A moment bootstrap for the t–J model on the simple cubic lattice at n = 4/5

Spin-½ electrons move on an infinite three-dimensional lattice, and the operators c are projected so that no site is doubly occupied. The bond vectors, in the lattice basis, are (1,0,0), (0,1,0), (0,0,1). Each site has six bonds.

  H = Σ_bonds [−t T_ij + J(S_i·S_j − (1/4) n_i n_j)],

with T_ij = Σ_σ (c†_iσ c_jσ + h.c.), n_i = n_i↑ + n_i↓ and S_i the spin at i. Here t = 1 and J = 1.5. There are n = 4/5 electrons per site, and e is the ground-state energy per site. Which families of operators raise the lower bound on e most?

Bounds on e are rounded outwards (lower ones down, upper ones up), and a tiny safety margin can shift even round values. Gaps and percentages come from the rounded bounds.

For any operators O_a, the matrix ⟨O_a† O_b⟩ is positive semidefinite. The expectation values (moments) of a ground state averaged over the symmetries of H obey this. So the least energy of all symmetric moments that do, and that have the given density, is a lower bound, which a sum of squares certifies. Sites are named by position, so 100 is the site at (1,0,0). The equation of motion
  [c↑(111), H] = −[c↑(011) + c↑(101) + c↑(110) + c↑(112) + c↑(121) + c↑(211)] − 0.375 [n(011) + n(101) + n(110) + n(112) + n(121) + n(211)] c↑(111) + 0.75([S(011) + S(101) + S(110) + S(112) + S(121) + S(211)]·σ c(111))↑ + 0.5 n(111) [c↑(011) + c↑(101) + c↑(110) + c↑(112) + c↑(121) + c↑(211)] − (S(111)·σ [c(011) + c(101) + c(110) + c(112) + c(121) + c(211)])↑
suggests which O to try, with σ the Pauli matrices.

Positive density matrices on single bonds, kept throughout, give e ≥ −3.9001. At that optimum the amplitudes g = ⟨c†_i↑ c_j↑⟩ around a site have Σg² = 6 × 0.100² ≈ 0.060, within Pauli's limit ⟨n↑⟩(1 − ⟨n↑⟩) = 0.400 × 0.600 ≈ 0.240. Operators are taken from windows: those of radius 0 to 2, counted in bonds, around the sites 000 001 010 hold 3, 16 and 47 sites. Taking as O every c_i and c†_i in the largest window gives −3.8940. That optimum has Σg² = 6 × 0.098² ≈ 0.058. The site is empty, spin up or spin down with probabilities 0.200, 0.400 and 0.400, and Cauchy–Schwarz limits Σg² to 0.200 × 0.400 ≈ 0.080.

Upper bounds come from trial states. Uncorrelated sites, filled at random, have energy −0.72. A Fermi sea with one fixed spin direction on each site (a net spin of 0.10 per site) gives e ≤ −1.4941. Separate rods holding 2/3 of the bonds, in matrix-product states of bond dimension 120, give e ≤ −1.7865. Large domains of trial states with densities 1/2 and 1 give e ≤ −1.7968. A gap is the distance from a lower bound to −1.7968, relative to the energy −0.72 + 1.7968 = 1.0768 gained over the uncorrelated sites.

Each round now tries every remaining family and keeps the best. One-site operators fill the window of radius 2, and the others that of radius 1, which has 22 bonds. Here a pair i, j is a bond; a triple i, j, k is any three connected sites; l is two bonds from i; ñ_i = n_i − 2/3. Adjoints and all spin components are included. The 5-site ρ is the density matrix of the sites 000 001 010 011 100. Trials above a size limit were skipped. Each entry is the rise of the rounded lower bound, in percent of the distance 2.0972 from −3.8940 to the upper bound, and 0 stands for anything under 0.05.
family | new moments at first | round 1 | round 2 | round 3
{n_i, S_i, c†_i c_j} | 139 | 8.3 | 0.1 | 0.4
c_i c_j | 32 | 0 | 0 | 0
ñ_i c_j | 86 | 2.3 | 2.3 | 2.8
S_i c_j | 129 | 62.5 | kept | kept
c_i c_j c_k | 542 | 0 | 0 | 0
ñ_i c_l | 245 | 0 | 0 | not tried
S_i c_l | 398 | 0.2 | 9.6 | kept
S_i S_l | 148 | 0 | 0 | 0
5-site ρ | 240 | 58.4 | 5.4 | 0.5
Once S_i c_j is in, the gain from S_i c_l grows from 0.2% to 9.6%. Most of what 5-site ρ offered in round 1 is also supplied by S_i c_j. Most of what {n_i, S_i, c†_i c_j} offered in round 1 is also supplied by S_i c_j.

In the ladder each row adds to those above it. The last columns are some uncertified means at one optimum. Sums and limits use their unrounded values.
added | moments | largest matrix | seconds for this solve alone | lower bound | gap | T_ij | S_i·S_j | n_i n_j | Σg² | its Cauchy–Schwarz limit
bonds only | 4 | 2 | <0.1 | −3.9001 | 195% | 0.400 | −0.450 | 0.600 | 0.060 | 0.080
c_i | 24 | 47 | <0.1 | −3.8940 | 195% | 0.392 | −0.453 | 0.604 | 0.058 | 0.080
S_i c_j | 153 | 91 | 0.4 | −2.5841 | 73% | 0.221 | −0.259 | 0.671 | 0.018 | 0.080
S_i c_l | 786 | 183 | 8 | −2.3823 | 54% | 0.205 | −0.220 | 0.689 | 0.016 | 0.080
ñ_i c_j | 1058 | 227 | 15 | −2.3238 | 49% | 0.204 | −0.212 | 0.675 | 0.016 | 0.080
A spin with six neighbours has Σ_j S_i·S_j ≥ −2. In the row 'c_i', a site holds a spin with probability 0.800, which allows −1.600, yet the sum is −2.718. The later rows respect this to 0.01.

From the bound −2.3238 after round 3, leaving out S_i c_j costs 1.5163; c_i costs 0.4521; S_i c_l costs 0.2116; ñ_i c_j costs 0.0585.

The gap 0.5270 of the best bound splits among the terms of H by the difference of their uncertified means:
term | coefficient per site | mean in the bound | in the best trial state | part of the gap
T_ij | −3 | 0.2043 | 0.1056 | 0.296
S_i·S_j | 4.5 | −0.2115 | −0.1562 | 0.249
n_i n_j | −1.125 | 0.6747 | 0.6908 | −0.018

Result: −2.3238 ≤ e ≤ −1.7968, a gap of 49%. The best single-domain mean-field energy found, −1.4941, is too high by 0.3027 to 0.8297.